Order of two Bloch levels at X in a face-centred cubic lattice with space group F432

A particle in the infinite continuum has H = −∇² + V, with

V = −1.5 C₁ + 0.2 C₂
C₁ = cos x cos y cos z
C₂ = sin 5x sin 3y sin z − sin 5x sin y sin 3z + cyclic

Lengths are in units of a/2π and energies of (2πħ/a)²/2m, for a cube of side a. Reciprocal vectors G = (h, j, l) have integer entries that are all even or all odd, and |G|² = h² + j² + l².

At Bloch vector k = (1, 0, 0), sector A is even under (x, y, z) → (−x, −y, z) and (−x, −z, −y). Sector B is odd under (−x, −y, z) and (−x, z, y). Bound their lowest levels, E_A and E_B, and Δ = E_B − E_A. “+ cyclic” adds the two images, under x → y → z → x, of all the terms before it in its sum.

Bounds are rounded outwards (lower ones down, upper ones up), and each term in a sum's upper bound is rounded up. Percentages, and bounds on Δ for this V, come from the printed numbers.

Term by term V ≥ −(1.5×1 + 0.2×6) = −2.7, and subdividing the cell proves V ≥ v = −1.51.

Sector A has symmetrized waves of kinetic energy 1, 2, 5, …, of which eight are needed.

function | kinetic energy t | mean square
f₁ = cos x | 1 | 1/2
f₂ = cos y cos z | 2 | 1/4
f₃ = cos 2x cos y cos z | 6 | 1/8
f₄ = sin 4x sin 3y sin z − sin 4x sin y sin 3z | 26 | 1/4
f₅ = sin 2x sin 5y sin z − sin 2x sin y sin 5z | 30 | 1/4
f₆ = sin 2x sin 5y sin 3z − sin 2x sin 3y sin 5z | 38 | 1/4
f₇ = sin 4x sin 5y sin z − sin 4x sin y sin 5z | 42 | 1/4
f₈ = sin 6x sin 3y sin z − sin 6x sin y sin 3z | 46 | 1/4

C₁f₁ = (1/2) f₂ + (1/2) f₃
C₂f₁ = (1/2) f₄ − (1/2) f₅ + (1/2) f₆ − (1/2) f₇ + (1/2) f₈
Vf₁ = −0.75 f₂ − 0.75 f₃ + 0.1 f₄ − 0.1 f₅ + 0.1 f₆ − 0.1 f₇ + 0.1 f₈

So f₁ has energy θ = 1, and squared couplings (after normalization) w₂ = 0.75²/2 = 0.28125, w₃ = 0.75²/4 = 0.140625, w₄ = 0.1²/2 = 0.005, w₅ = 0.1²/2 = 0.005, w₆ = 0.1²/2 = 0.005, w₇ = 0.1²/2 = 0.005 and w₈ = 0.1²/2 = 0.005. W = V − v is nonnegative with mean 1.51 in f₁, so Cauchy–Schwarz gives W ≥ |Wf₁⟩⟨Wf₁|/⟨f₁, Wf₁⟩ (Aronszajn). This rank-one term lifts the lowest level of −∇² + v from −0.51 to at least E, for any E between that and the next level, 0.49, at which Σ w/(t + v − E) ≤ 1.51²/(E + 0.51) − 1.51. At E = 0.27 the left side is 0.28125/0.22 + 0.140625/4.22 + 0.005/24.22 + 0.005/28.22 + 0.005/36.22 + 0.005/40.22 + 0.005/44.22 ≤ 1.279 + 0.034 + 0.001 + 0.001 + 0.001 + 0.001 + 0.001 = 1.318 and the right is at least 1.413, so E_A ≥ 0.27. V averages 0 in f₂, so f₁ + u f₂ has energy (1 − 0.75 u + u²)/(1 + 0.5 u²), and u = 0.61 gives E_A ≤ 0.78.

Sector B starts at t = 1, 5, 6, …, of which eight are needed.

function | t | mean square
g₁ = sin x | 1 | 1/2
g₂ = sin 2x cos y cos z | 6 | 1/8
g₃ = cos 4x sin 3y sin z − cos 4x sin y sin 3z | 26 | 1/4
g₄ = cos 2x sin 5y sin z − cos 2x sin y sin 5z | 30 | 1/4
g₅ = sin 5y sin 3z − sin 3y sin 5z | 34 | 1/2
g₆ = cos 2x sin 5y sin 3z − cos 2x sin 3y sin 5z | 38 | 1/4
g₇ = cos 4x sin 5y sin z − cos 4x sin y sin 5z | 42 | 1/4
g₈ = cos 6x sin 3y sin z − cos 6x sin y sin 3z | 46 | 1/4

C₁g₁ = (1/2) g₂
C₂g₁ = (1/2) g₃ − (1/2) g₄ + (1/2) g₅ − (1/2) g₆ + (1/2) g₇ − (1/2) g₈
Vg₁ = −0.75 g₂ + 0.1 g₃ − 0.1 g₄ + 0.1 g₅ − 0.1 g₆ + 0.1 g₇ − 0.1 g₈

Here θ = 1, and w₂ = 0.75²/4 = 0.140625, w₃ = 0.1²/2 = 0.005, w₄ = 0.1²/2 = 0.005, w₅ = 0.1² = 0.01, w₆ = 0.1²/2 = 0.005, w₇ = 0.1²/2 = 0.005 and w₈ = 0.1²/2 = 0.005. Now W has mean 1.51, and E = 0.959 lies between −0.51 and 3.49. The sum is 0.140625/3.531 + 0.005/23.531 + 0.005/27.531 + 0.01/31.531 + 0.005/35.531 + 0.005/39.531 + 0.005/43.531 ≤ 0.0399 + 0.0003 + 0.0002 + 0.0004 + 0.0002 + 0.0002 + 0.0002 = 0.0414, against 1.51²/1.469 − 1.51 ≥ 0.0421, so E_B ≥ 0.959. V averages 0 in g₂, so g₁ + u g₂ has energy (1 − 0.375 u + 1.5 u²)/(1 + 0.25 u²), and u = 0.15 gives E_B ≤ 0.973.

So far 0.179 ≤ Δ ≤ 0.703, which already puts A lower. Now let P project on a sector's n functions of least kinetic energy, listed above or not. Ritz's upper bound ignores the rest. Schur's lower bound keeps the couplings to them, but lowers V to −1.51 among them. Aronszajn's lowers W = V + 1.51 ≥ 0 to WP(PWP)⁻¹PW, and also bounds the second level, which Temple's inequality needs.

sector | n | Ritz (upper) | Schur | Aronszajn | Temple | (upper − best lower)/splitting | time
A | 1 | 1.00 | 0.14 | 0.28 | −0.29 | 303% | 4 ms
A | 3 | 0.761 | 0.722 | 0.725 | 0.640 | 15% | 4 ms
A | 7 | 0.73351 | 0.73277 | 0.73278 | 0.71819 | 0.31% | 5 ms
A | 16 | 0.73340 | 0.73279 | 0.73279 | 0.71913 | 0.26% | 8 ms
A | 39 | 0.73302 | 0.73281 | 0.73281 | 0.72694 | 0.088% | 15 ms
A | 86 | 0.73281725 | 0.73281722 | 0.73281722 | 0.73281627 | 1.3×10⁻⁵% | 43 ms
B | 1 | 1.000 | 0.959 | 0.960 | 0.929 | 17% | 4 ms
B | 3 | 0.9719 | 0.9705 | 0.9705 | 0.9623 | 0.59% | 4 ms
B | 7 | 0.9717 | 0.9705 | 0.9705 | 0.9626 | 0.50% | 5 ms
B | 17 | 0.9717 | 0.9705 | 0.9705 | 0.9627 | 0.50% | 8 ms
B | 39 | 0.97072 | 0.97059 | 0.97059 | 0.96943 | 0.055% | 14 ms
B | 88 | 0.97060057 | 0.97060055 | 0.97060055 | 0.97060023 | 8.4×10⁻⁶% | 46 ms

Hence 0.23778330 ≤ Δ ≤ 0.23778335, and A is lower. Among all the levels at this k (uncertified), E_A is band 1 and E_B is band 2.

First-order perturbation theory gives Δ = 0, missing the splitting. Second order gives 1 − 0.28125/1 − 0.140625/5 − 0.005/25 − 0.005/29 − 0.005/37 − 0.005/41 − 0.005/45 ≈ 0.689884 for A, which is provably too low, by about 18% of |Δ|. For B it gives 1 − 0.140625/5 − 0.005/25 − 0.005/29 − 0.01/33 − 0.005/37 − 0.005/41 − 0.005/45 ≈ 0.970831, which is provably too high, by about 0.097% of |Δ|.

With λV in place of V, the two unrounded second-order sums predict Δ ≈ 0.28095 λ².

λ | predicted | certified Δ
−1 | 0.281 | [0.237, 0.238]
0.25 | 0.0176 | [0.0173, 0.0174]
0.5 | 0.0702 | [0.0667, 0.0668]
1 | 0.281 | [0.237, 0.238]
2 | 1.12 | [0.731, 0.732]
4 | 4.50 | [1.88, 1.89]